Stability against breakup of a biexciton with hole masses 3 and 1.5 and electron mass 1

Four point charges move in continuous three-dimensional space, with H = Σ pᵢ²/2mᵢ + Σᵢ<ⱼ qᵢqⱼ/rᵢⱼ and ħ = 1. Particles 1 to 4 have charges +1, +1, −1, −1 and masses 3, 1.5, 1, 1. E is the bottom of the spectrum, at zero total momentum, with identical particles symmetric in space. Labels such as 13 name groups of particles. Is there a bound state, and by how much?

All bounds are rounded outwards (lower ones down, upper ones up), with T and the required −V rounded up. Percentages come from the printed numbers and, except the first trial function's, are rounded down.

By the HVZ theorem the continuum starts at the lowest breakup into two fragments. A trial energy proves binding only against lower bounds on those. A fragment with no attraction counts as 0, and a pair with attraction −g/r and ν = 1/mᵢ + 1/mⱼ has −g²/(2ν). Triples are bounded below by a verified local energy (Barta) or by their pairs. Upper bounds come from Gaussians or from their own breakups. Rounded outwards:
13, 14: g = 1, ν = 4/3, energy −0.375
23, 24: g = 1, ν = 5/3, energy −0.3
123, 124: [−0.37725, −0.37521], at least 0.056% below its pair 13
134: [−0.39500, −0.39213], at least 4.5% below its pair 13
234: [−0.31559, −0.31367], at least 4.5% below its pair 23

The breakups, up to symmetry, are:
fragments | their charges | energy
13 + 24 | 0, 0 | −0.675
134 + 2 | −1, +1 | [−0.39500, −0.39213]
123 + 4 | +1, −1 | [−0.37725, −0.37521]
234 + 1 | −1, +1 | [−0.31559, −0.31367]
12 + 34 | +2, −2 | 0
The lowest is 13 + 24.

A first trial function is exp(−Σ aᵢⱼrᵢⱼ²), with a₁₃ = a₁₄ = 0.071, a₂₃ = a₂₄ = 0.042 and the rest zero. Its kinetic energy is (3/2)Σaν ≈ (3/2)(2 × 0.071 × 4/3 + 2 × 0.042 × 5/3) ≈ 0.494. Each ⟨1/r⟩ is √(8/(πΩ)), where Ω is the pair's resistance in a network of conductances aᵢⱼ: Ω₁₂ = 18.95, Ω₁₃ = Ω₁₄ = 11.47, Ω₂₃ = Ω₂₄ = 16.33, Ω₃₄ = 17.70. The potential energy is 0.3666 − 2 × 0.4712 − 2 × 0.3949 + 0.3793 ≈ −0.986. The total, about −0.492, is 27% short of −0.67500.

Sums of such Gaussians, symmetrized and with every aᵢⱼ locally optimized as a random search adds terms, under a growing cap on their widths, give in ball arithmetic the upper bounds U. Margins are relative, and rounded down.
Gaussians | U | margin below −0.67500 | seconds
1 | −0.573 | −15.2% | 0.02
3 | −0.658 | −2.52% | 0.07
8 | −0.688 | 1.92% | 0.2
20 | −0.69844 | 3.47% | 0.6
60 | −0.70064 | 3.79% | 2.1
200 | −0.70083 | 3.82% | 9.6

U first passes −0.67500 with eight Gaussians. The system is bound, by at least 0.0258. A separate splitting of H into triples gives E ≥ −0.7963, so the binding energy is at most 0.122.

In the last trial state (⟨1/r⟩ is rounded so as to raise the energy, and ⟨r⟩ is uncertified):
pairs | qᵢqⱼ | ⟨1/r⟩ | ⟨r⟩ | ⟨r⟩ of the pair alone
12 | +1 | 0.31339 | 4.13 | –
13, 14 | −1 | 0.54943 | 3.03 | 2.00
23, 24 | −1 | 0.46036 | 3.40 | 2.50
34 | +1 | 0.30455 | 4.36 | –
Its potential energy is thus V ≤ −1.4016, and its kinetic energy is found to be T ≤ 0.30825/m₁ + 0.19360/m₂ + 0.23452/m₃ + 0.23452/m₄. For other masses the same state, best dilated, gives E ≤ −V²/(4T). That proves binding if it's below each breakup whose fragments don't have opposite charges, since a 1/r tail binds any that do. For example:
change | T | E ≤ | those breakups ≥ | verdict
m₁ × 0.8 | 0.72655 | −0.6759 | −0.6530 (13 + 24) | bound
m₁ × 1.25 | 0.68031 | −0.7219 | −0.6948 (13 + 24) | bound
m₂ × 0.8 | 0.73313 | −0.6698 | −0.6478 (13 + 24) | bound
m₂ × 1.25 | 0.67505 | −0.7275 | −0.7011 (13 + 24) | bound
m₃ × 0.8 | 0.75949 | −0.6466 | −0.6359 (14 + 23) | bound
m₃ × 1.25 | 0.65396 | −0.7509 | −0.7412 (13 + 24) | bound
m₃ and m₄ × 0.8 | 0.81812 | −0.6003 | −0.5767 (13 + 24) | bound
m₃ and m₄ × 1.25 | 0.60705 | −0.8090 | −0.7821 (13 + 24) | bound
At the original masses it's enough that −V ≥ 1.3757 > √(4 × 0.70086 × 0.67500). The repulsions add up to at most 0.6180 and can only raise thresholds, so they could all be 4.1% stronger.

Suppose that only one level of the trial state's symmetry lay below ρ = −0.67500, which isn't proved. With the state's variance of 0.00968 and ρ − U ≥ 0.0258, Temple's inequality would give E ≥ −0.7008343 − 0.00968/0.0258 ≥ −1.077, no better than −0.7963. A further calculation, which weights the residual by the inverse kinetic energy (Lehmann and Goerisch), would give −0.701294. Without the hypothesis, this shows only that some level lies between that value and ρ.